A contact force in a quadratic-plus-quartic potential

(a) A particle on the line has H = −d²/dx² − δ(x) + V with V = 4x⁴ + x² (ħ²/2m = 1). Enclose its lowest energy E₀.
(b) As in (a), with V = 4x⁴ + 9x².

Bounds are rounded outwards (lower ones down, upper ones up). Gaps and percentages come from the rounded numbers as printed.

(a) The ground state is even, so work on x > 0. The energy is ∫(ψ′² + Vψ²) − (1/2)ψ(0)². Completing the square with any W gives ∫((ψ′ + Wψ)² + Uψ²), with U = V + W′ − W², plus a boundary term. The boundary term is (W(0) − 1/2)ψ(0)², so W(0) = 1/2 gives E₀ ≥ inf U.

For W = 1/2, U = 4x⁴ + x² − 1/4, and
  U + 1/4 = 4x⁴ + x² ≥ 0
so E₀ ≥ −1/4 = −0.25.

With W = 1/2 + ax, inf U is largest near a = 1.21. For W = 1/2 + x, U = 4x⁴ + x² + 1 − (x² + x + 1/4), and
  U − 9/20 = 4x⁴ − x + 3/10 = 4(x² − 1/6)² + (4/3)(x − 3/8)² + 1/720 ≥ 0
so E₀ ≥ 9/20 = 0.45.

With W = 1/2 + ax + bx², inf U is largest near a = 1.10 and b = 0.935. For W = 1/2 + 11x/10 + x², U = 4x⁴ + x² + 2x + 11/10 − (x⁴ + 11x³/5 + 221x²/100 + 11x/10 + 1/4), and
  U − 17/20 = 3x⁴ − 11x³/5 − 121x²/100 + 9x/10 = x(x − 7/10)²(3x + 1) + x(x − 16/25)² + x/2500 ≥ 0
so E₀ ≥ 17/20 = 0.85.

Upper bound. In this form of the energy a trial state needs no condition at 0. Take ψ = (1 + 3x)φ with φ = e^(−3x), so that ψ′/φ = −9x. Averaging over the normalized φ², ⟨xⁿ⁺¹⟩/⟨xⁿ⟩ = (n + 1)/6, so ⟨x⟩ = 1/6, ⟨x²⟩ = 1/18, ⟨x³⟩ = 1/36, ⟨x⁴⟩ = 1/54, ⟨x⁵⟩ = 5/324 and ⟨x⁶⟩ = 5/324. Then
  norm = ⟨9x² + 6x + 1⟩ = 1/2 + 1 + 1 = 5/2
  kinetic = ⟨81x²⟩ = 9/2
  potential = ⟨36x⁶ + 24x⁵ + 13x⁴ + 6x³ + x²⟩ = 5/9 + 10/27 + 13/54 + 1/6 + 1/18 = 25/18
Also ψ(0)²/∫φ² = 6, so E₀ ≤ (9/2 + 25/18 − 3)/(5/2) = 52/45 < 1.156.

Take ψ = (1 + 3x + 8x²)φ with φ = e^(−4x), so that ψ′/φ = −32x² + 4x − 1. Averaging over the normalized φ², ⟨xⁿ⁺¹⟩/⟨xⁿ⟩ = (n + 1)/8, so ⟨x⟩ = 1/8, ⟨x²⟩ = 1/32, ⟨x³⟩ = 3/256, ⟨x⁴⟩ = 3/512, ⟨x⁵⟩ = 15/4096, ⟨x⁶⟩ = 45/16384, ⟨x⁷⟩ = 315/131072 and ⟨x⁸⟩ = 315/131072. Then
  norm = ⟨64x⁴ + 48x³ + 25x² + 6x + 1⟩ = 3/8 + 9/16 + 25/32 + 3/4 + 1 = 111/32
  kinetic = ⟨1024x⁴ − 256x³ + 80x² − 8x + 1⟩ = 6 − 3 + 5/2 − 1 + 1 = 11/2
  potential = ⟨256x⁸ + 192x⁷ + 164x⁶ + 72x⁵ + 29x⁴ + 6x³ + x²⟩ = 315/512 + 945/2048 + 1845/4096 + 135/512 + 87/512 + 9/128 + 1/32 = 8447/4096
Also ψ(0)²/∫φ² = 8, so E₀ ≤ (11/2 + 8447/4096 − 4)/(111/32) = 14591/14208 < 1.027.

So 0.850 ≤ E₀ ≤ 1.027, a gap of 15% of the height above the sum of min V and the bare contact level (1.21). Numerically (uncertified) E₀ ≈ 0.9596. On the same scale the lower bounds −0.250, 0.450 and 0.850 miss it by 100%, 42% and 9.1%, and the upper bounds 1.156 and 1.027 by 16% and 5.6%.

(b) The boundary term is (W(0) − 1/2)ψ(0)², so W(0) = 1/2 gives E₀ ≥ inf U.

For W = 1/2, U = 4x⁴ + 9x² − 1/4, and
  U + 1/4 = 4x⁴ + 9x² ≥ 0
so E₀ ≥ −1/4 = −0.25.

With W = 1/2 + ax, inf U is largest near a = 2.54. For W = 1/2 + 5x/2, U = 4x⁴ + 9x² + 5/2 − (25x²/4 + 5x/2 + 1/4), and
  U − 53/30 = 4x⁴ + 11x²/4 − 5x/2 + 29/60 = (x − 1/3)²(4x² + 8x/3 + 137/36) + (5/18)(x − 7/15)² ≥ 0
so E₀ ≥ 53/30 > 1.766.

With W = 1/2 + ax + bx², inf U is largest near a = 2.38 and b = 0.984. For W = 1/2 + 19x/8 + x², U = 4x⁴ + 9x² + 2x + 19/8 − (x⁴ + 19x³/4 + 425x²/64 + 19x/8 + 1/4), and
  U − 421/200 = 3x⁴ − 19x³/4 + 151x²/64 − 3x/8 + 1/50 = 3(x² − 19x/24 + 3/40)² + (9/320)(x − 1/3)² + x²/960 ≥ 0
so E₀ ≥ 421/200 = 2.105.

Upper bound. Take ψ = (1 + 7x/2)φ with φ = e^(−7x/2), so that ψ′/φ = −49x/4. Averaging over the normalized φ², ⟨xⁿ⁺¹⟩/⟨xⁿ⟩ = (n + 1)/7, so ⟨x⟩ = 1/7, ⟨x²⟩ = 2/49, ⟨x³⟩ = 6/343, ⟨x⁴⟩ = 24/2401, ⟨x⁵⟩ = 120/16807 and ⟨x⁶⟩ = 720/117649. Then
  norm = ⟨49x²/4 + 7x + 1⟩ = 1/2 + 1 + 1 = 5/2
  kinetic = ⟨2401x²/16⟩ = 49/8
  potential = ⟨49x⁶ + 28x⁵ + 457x⁴/4 + 63x³ + 9x²⟩ = 720/2401 + 480/2401 + 2742/2401 + 54/49 + 18/49 = 7470/2401
Also ψ(0)²/∫φ² = 7, so E₀ ≤ (49/8 + 7470/2401 − 7/2)/(5/2) < 2.295.

So 2.105 ≤ E₀ ≤ 2.295, a gap of 8.0% of the height above the sum of min V and the bare contact level (2.37). Numerically (uncertified) E₀ ≈ 2.1199. On the same scale the lower bounds −0.250, 1.766 and 2.105 miss it by 100%, 15% and 0.63%, and the upper by 7.4%.